Ising model on the two-sublattice honeycomb lattice, with J₁, J₂, J₂′ and J₃

The infinite two-sublattice honeycomb lattice consists of the integer points (x, y) with x − y ≡ 1 (type A) or 2 (type B) mod 3, with metric R² = x² + xy + y². Each site has a spin σ = ±1, and H = Σ J σᵢσⱼ, counting each pair once, with couplings labelled by symmetry class.

class | R² | example | pairs per site
1 | 1 | (1,0) to (0,1), A–B | 3/2
2 | 3 | (1,0) to (0,2), A–A | 3/2
2′ | 3 | (2,0) to (0,1), B–B | 3/2
3 | 4 | (1,0) to (−1,0), A–B | 3/2

Bound the ground-state energy per site, E₀, for (J₁, J₂, J₂′, J₃) = (−8, 3, 5, −1), (4, 1, 3, 1), (5, 2, −2, −2), (3, −3, 3, −1) and (−3, −2, 3, −1).

With spatial averages C = ⟨σᵢσⱼ⟩, the energy per site is E = (3/2)J₁C₁ + (3/2)J₂C₂ + (3/2)J₂′C₂′ + (3/2)J₃C₃. An inequality that holds in every state of a small cluster can be averaged over all the cluster's symmetry images. That makes it a linear constraint on these moments in any configuration, periodic or not. Below, a, b, c, … are the values on a cluster's sites, in order, and brackets give the classes of their pairs. Each step adds a constraint that the last optimum violates, and minimizes E again. The steps were picked from a wider search, with the final certificate known.

For (−8, 3, 5, −1), E = −12C₁ + (9/2)C₂ + (15/2)C₂′ − (3/2)C₃. Term by term, E ≥ −51/2 at the moments (C₁, C₂, C₂′, C₃) = (1, −1, −1, 1).
On the triangle a (1,0), b (2,0), c (0,1) [ab, ac in class 1; bc in 2′], ⟨(b+c−a)²⟩ = 3 − 4C₁ + 2C₂′ ≥ 1, as the sum is odd, so L₁ = 1 − 2C₁ + C₂′ ≥ 0. It was −2 at the last optimum; now linear programming gives E ≥ −27/2 at (0, −1, −1, 1).
On the equilateral triangle a (1,0), b (−1,1), c (0,2) [all pairs in class 2], (a+b+c)² ≥ 1 gives L₂ = 1 + 3C₂ ≥ 0. It was −2; now E ≥ −21/2 at (0, −1/3, −1, 1).
On (−1,0), (1,0), (0,1) [bc in 1; ac in 2′; ab in 3], (a−b+c)² ≥ 1 gives L₃ = 1 − C₁ + C₂′ − C₃ ≥ 0. It was −1; now E ≥ −9 at (0, −1/3, −1, 0).
On (1,−1), (2,0), (0,1) [all pairs in class 2′], (a+b+c)² ≥ 1 gives L₄ = 1 + 3C₂′ ≥ 0. It was −2; now E ≥ −17/2 at (1/3, −1/3, −1/3, 1/3).
On a (1,0), b (2,0), c (0,1), d (0,2), e (1,2) [ab, ac, cd, de in 1; ad in 2; bc, be, ce in 2′; ae, bd in 3], ⟨(b+c+e−a−d)²⟩ = 5 − 8C₁ + 2C₂ + 6C₂′ − 4C₃ ≥ 1, so L₅ = 2 − 4C₁ + C₂ + 3C₂′ − 2C₃ ≥ 0. It was −4/3; now E ≥ −15/2 at (1/3, −1/3, −1/3, −1/3).
The certificate is E + 15/2 = (9/2)L₁ + (5/4)L₂ + (1/4)L₄ + (3/4)L₅, in which no term is negative. From above, a search of periodic cells suggests σ = −1 only where y ≡ 0, 1 mod 4 (8-site cell). Per cell 4 of 12, 8 of 12, 8 of 12 and 8 of 12 pairs are antiparallel, which matches the optimum, so E₀ = −15/2.
Relative to the ordering energy (a uniformly random configuration’s energy minus this one’s), 15/2, the gap went 240%, 80%, 40%, 20%, 13%, 0, and dropping one constraint reopens it to 49% (L₁), 33% (L₂), 6.7% (L₄) or 13% (L₅). As C₃ = −1/3 + L₁ + (1/6)L₂ + (1/6)L₄ − (1/2)L₅, any configuration within ε of E₀ has −1/3 − (2/3)ε ≤ C₃ ≤ −1/3 + (2/3)ε.

For (4, 1, 3, 1), E = 6C₁ + (3/2)C₂ + (9/2)C₂′ + (3/2)C₃. With L₁ to L₅, E ≥ −19/2 at (−1, −1/3, −1/3, −1).
On the sites of L₁, (a+b+c)² ≥ 1 gives L₆ = 1 + 2C₁ + C₂′ ≥ 0. It was −4/3; now E ≥ −11/2 at (−1/3, −1/3, −1/3, −1).
On the sites of L₃, (a+b+c)² ≥ 1 gives L₇ = 1 + C₁ + C₂′ + C₃ ≥ 0. It was −2/3; now E ≥ −9/2 at (−1/3, −1/3, −1/3, −1/3).
On the sites of L₅, ⟨(a+b+c+d+e)²⟩ = 5 + 8C₁ + 2C₂ + 6C₂′ + 4C₃ ≥ 1, so L₈ = 2 + 4C₁ + C₂ + 3C₂′ + 2C₃ ≥ 0. It was −4/3; now E ≥ −7/2 at (−1/3, −1/3, −1/3, 1/3).
The certificate is E + 7/2 = (1/4)L₂ + (1/4)L₄ + (3/2)L₆ + (3/4)L₈. Take σ = −1 only where 4x − y ≡ 1, 2, 4, 11 mod 12 (8-site cell). Per cell 8 of 12, 8 of 12, 8 of 12 and 4 of 12 pairs are antiparallel, which matches the optimum, so E₀ = −7/2.
Relative to the ordering energy, 7/2, the gap went 171%, 57%, 29%, 0, and dropping one constraint reopens it to 14% (L₂), 4.8% (L₄), 29% (L₆) or 29% (L₈). For general couplings the multipliers are (2J₂ − J₃)/4 on L₂, (2J₂′ − J₁ − J₃)/4 on L₄, (3J₁ − 6J₃)/4 on L₆ and 3J₃/4 on L₈. Varying J₃ alone, the proof holds for 0 ≤ J₃ ≤ 2. Below 0 the structure is beaten by σ = −1 only where x + y ≡ 0 mod 2 (4-site cell), with moments (−1/3, −1/3, −1/3, 1). Above 2 it is beaten by σ = +1 on type A and σ = −1 on type B, with moments (−1, 1, 1, −1).

For (5, 2, −2, −2), E = (15/2)C₁ + 3C₂ − 3C₂′ − 3C₃. With L₁ to L₈, E ≥ −29/2 at (−1, −1/3, 1, 1).
On the sites of L₃, (b+c−a)² ≥ 1 gives L₉ = 1 + C₁ − C₂′ − C₃ ≥ 0. It was −2; now E ≥ −15/2 at (−7/9, −1/3, 1, −7/9).
On (1,0), (0,1), (0,2) [ab, bc in 1; ac in 2], (a+b+c)² ≥ 1 gives L₁₀ = 1 + 2C₁ + C₂ ≥ 0. It was −8/9; now E ≥ −11/2 at (−1/3, −1/3, 1, −1/3).
The certificate is E + 11/2 = (1/4)L₂ + 3L₉ + (9/4)L₁₀. Take σ = −1 only where x + y ≡ 0 mod 2 (4-site cell). Per cell 4 of 6, 4 of 6, 4 of 6 and 0 of 6 pairs are antiparallel, and the moments are (−1/3, −1/3, −1/3, 1), so E₀ = −11/2.
Relative to the ordering energy, 11/2, the gap went 164%, 36%, 0, and dropping one constraint reopens it to 9.1% (L₂), 91% (L₉) or 36% (L₁₀). The simpler choice of σ = +1 on type A and σ = −1 on type B has moments (−1, 1, 1, −1), so the certificate's nonzero term is L₂ = 4, and it lies (1/4)·4 = 1 above the lower bound.

For (3, −3, 3, −1), E = (9/2)C₁ − (9/2)C₂ + (9/2)C₂′ − (3/2)C₃. With L₁ to L₁₀, E ≥ −9 at (−1/3, 1, −1/3, 1).
On (0,−1), (1,0), (0,1) [bc in 1; ab in 2; ac in 3], (b+c−a)² ≥ 1 gives L₁₁ = 1 + C₁ − C₂ − C₃ ≥ 0. It was −4/3; now E ≥ −7 at (−1/3, 1, −1/3, −1/3).
The certificate is E + 7 = L₄ + (3/2)L₆ + (3/2)L₁₁ + 3(1 − C₂). Take σ = +1 only at (2,0), (0,1), with periods (3,0), (0,3) (6-site √3×√3 cell). Per cell 6 of 9, 0 of 9, 6 of 9 and 6 of 9 pairs are antiparallel, which matches the optimum, so E₀ = −7.
Relative to the ordering energy, 7, the gap went 29%, 0, and dropping one constraint reopens it to 29% (L₄) or 29% (L₁₁). Dropping just L₆ costs nothing. For general couplings the multipliers are (2J₂′ − J₁ − J₃)/4 on L₄, (3J₁ + 3J₃)/4 on L₆, −3J₃/2 on L₁₁ and (3J₃ − 3J₂)/2 on (1 − C₂). Varying J₃ alone, the proof holds for −3 ≤ J₃ ≤ 0. Below −3 the structure is beaten by σ = −1 only where x + y ≡ 0 mod 2 (4-site cell), with moments (−1/3, −1/3, −1/3, 1).

For (−3, −2, 3, −1), E = −(9/2)C₁ − 3C₂ + (9/2)C₂′ − (3/2)C₃. With L₁ to L₁₁, E ≥ −13/2 at (1/3, 1, −1/3, 1/3).
The certificate is E + 13/2 = (3/2)L₁ + (3/2)L₃ + (1/2)L₄ + 3(1 − C₂). Take σ = +1 only at (0,1), with periods (3,0), (0,3) (6-site √3×√3 cell). Per cell 3 of 9, 0 of 9, 6 of 9 and 3 of 9 pairs are antiparallel, which matches the optimum, so E₀ = −13/2.
Relative to the ordering energy, 13/2, dropping one constraint reopens the gap to 15% (L₁) or 15% (L₄). Dropping just L₃ costs nothing. As C₃ = 1/3 + (1/2)L₁ − L₃ + (1/6)L₄, any configuration within ε of E₀ has 1/3 − (2/3)ε ≤ C₃ ≤ 1/3 + (1/3)ε.

The searches whose results were kept took 0.5 s.